Contact wells on a ring

(a) A particle on a ring of length 4 has H = −d²/dx² − Σgᵢδ(x − xᵢ) (ħ²/2m = 1), with g = (−2, 1/2, 2) at the points 0, 2, 3. Enclose the lowest energy E₀.
(b) As in (a), with g = (−2, 3/2, 2).
(c) As in (a), with g = (−2, 2, 2).

Bounds are rounded outwards (lower ones down, upper ones up). Gaps and percentages come from the rounded numbers as printed.

(a) At fixed values v on the wells, the least ∫(ψ′² + κ²ψ²) is κv·Mv. A stretch of length L adds coth κL to M's diagonal at both ends and −1/sinh κL between them. So E₀ ≥ −κ² exactly when κM − diag g ≥ 0, and as no off-diagonal entry is positive it is enough that κ(Mv)ᵢ ≥ gᵢvᵢ for one positive v. Rational e^κ makes M rational.

κ = ln 5 gives (coth, 1/sinh) = (13/12, 5/12) for L = 1 and (313/312, 25/312) for L = 2. With v = (1, 1, 1),
  (62/39) ln 5 ≥ −2, as (Mv)₁ = 217/104 − 25/312 − 5/12 = 62/39
  (62/39) ln 5 ≥ 1/2, as (Mv)₂ = −25/312 + 217/104 − 5/12 = 62/39
  (4/3) ln 5 ≥ 2, as (Mv)₃ = −5/12 − 5/12 + 13/6 = 4/3
so E₀ ≥ −ln²5 > −2.591.

κ = ln(11/4) gives (coth, 1/sinh) = (137/105, 88/105) for L = 1 and (14897/14385, 3872/14385) for L = 2. With v = (1, 2, 4),
  −(1062/685) ln(11/4) ≥ −2, as (Mv)₁ = 11222/4795 − 7744/14385 − 352/105 = −1062/685
  (15236/14385) ln(11/4) ≥ 1, as (Mv)₂ = −3872/14385 + 22444/4795 − 352/105 = 15236/14385
  (832/105) ln(11/4) ≥ 8, as (Mv)₃ = −88/105 − 176/105 + 1096/105 = 832/105
so E₀ ≥ −ln²(11/4) > −1.024.

κ = ln(8/3) gives (coth, 1/sinh) = (73/55, 48/55) for L = 1 and (4177/4015, 1152/4015) for L = 2. Then v = (1, 2, 4) has Mv = (−6814/4015, 3844/4015, 8), and κv·Mv = (−6814/4015 + 7688/4015 + 32) ln(8/3) < −2 + 2 + 32 = Σgv². So E₀ ≤ −ln²(8/3) < −0.962.

So −1.024 ≤ E₀ ≤ −0.962, a gap of 6.3% of |E₀|. Numerically (uncertified) E₀ ≈ −0.9875. On the same scale the lower bounds −2.591 and −1.024 miss it by 162% and 3.7%, and the upper by 2.6%.

(b) κ = ln 5 gives (coth, 1/sinh) = (13/12, 5/12) for L = 1 and (313/312, 25/312) for L = 2. With v = (1, 1, 1),
  (62/39) ln 5 ≥ −2, as (Mv)₁ = 217/104 − 25/312 − 5/12 = 62/39
  (62/39) ln 5 ≥ 3/2, as (Mv)₂ = −25/312 + 217/104 − 5/12 = 62/39
  (4/3) ln 5 ≥ 2, as (Mv)₃ = −5/12 − 5/12 + 13/6 = 4/3
so E₀ ≥ −ln²5 > −2.591.

κ = ln(10/3) gives (coth, 1/sinh) = (109/91, 60/91) for L = 1 and (10081/9919, 1800/9919) for L = 2. With v = (1, 3, 4),
  −(9598/9919) ln(10/3) ≥ −2, as (Mv)₁ = 21962/9919 − 5400/9919 − 240/91 = −9598/9919
  (5418/1417) ln(10/3) ≥ 9/2, as (Mv)₂ = −1800/9919 + 65886/9919 − 240/91 = 5418/1417
  (632/91) ln(10/3) ≥ 8, as (Mv)₃ = −60/91 − 180/91 + 872/91 = 632/91
so E₀ ≥ −ln²(10/3) > −1.450.

κ = ln 3 gives (coth, 1/sinh) = (5/4, 3/4) for L = 1 and (41/40, 9/40) for L = 2. Then v = (1, 2, 3) has Mv = (−17/40, 83/40, 21/4), and κv·Mv = (−17/40 + 83/20 + 63/4) ln 3 < −2 + 6 + 18 = Σgv². So E₀ ≤ −ln²3 < −1.206.

So −1.450 ≤ E₀ ≤ −1.206, a gap of 18% of |E₀|. Numerically (uncertified) E₀ ≈ −1.3286. On the same scale the lower bounds −2.591 and −1.450 miss it by 95% and 9.1%, and the upper by 9.2%.

(c) κ = ln 5 gives (coth, 1/sinh) = (13/12, 5/12) for L = 1 and (313/312, 25/312) for L = 2. With v = (1, 1, 1),
  (62/39) ln 5 ≥ −2, as (Mv)₁ = 217/104 − 25/312 − 5/12 = 62/39
  (62/39) ln 5 ≥ 2, as (Mv)₂ = −25/312 + 217/104 − 5/12 = 62/39
  (4/3) ln 5 ≥ 2, as (Mv)₃ = −5/12 − 5/12 + 13/6 = 4/3
so E₀ ≥ −ln²5 > −2.591.

κ = ln(11/3) gives (coth, 1/sinh) = (65/56, 33/56) for L = 1 and (7361/7280, 1089/7280) for L = 2. With v = (1, 4, 4),
  −(163/208) ln(11/3) ≥ −2, as (Mv)₁ = 15811/7280 − 1089/1820 − 33/14 = −163/208
  (8999/1456) ln(11/3) ≥ 8, as (Mv)₂ = −1089/7280 + 15811/1820 − 33/14 = 8999/1456
  (355/56) ln(11/3) ≥ 8, as (Mv)₃ = −33/56 − 33/14 + 65/7 = 355/56
so E₀ ≥ −ln²(11/3) > −1.689.

κ = ln(7/2) gives (coth, 1/sinh) = (53/45, 28/45) for L = 1 and (2417/2385, 392/2385) for L = 2. Then v = (1, 4, 4) has Mv = (−2278/2385, 14576/2385, 284/45), and κv·Mv = (−2278/2385 + 58304/2385 + 1136/45) ln(7/2) < −2 + 32 + 32 = Σgv². So E₀ ≤ −ln²(7/2) < −1.569.

So −1.689 ≤ E₀ ≤ −1.569, a gap of 7.4% of |E₀|. Numerically (uncertified) E₀ ≈ −1.6143. On the same scale the lower bounds −2.591 and −1.689 miss it by 61% and 4.6%, and the upper by 2.8%.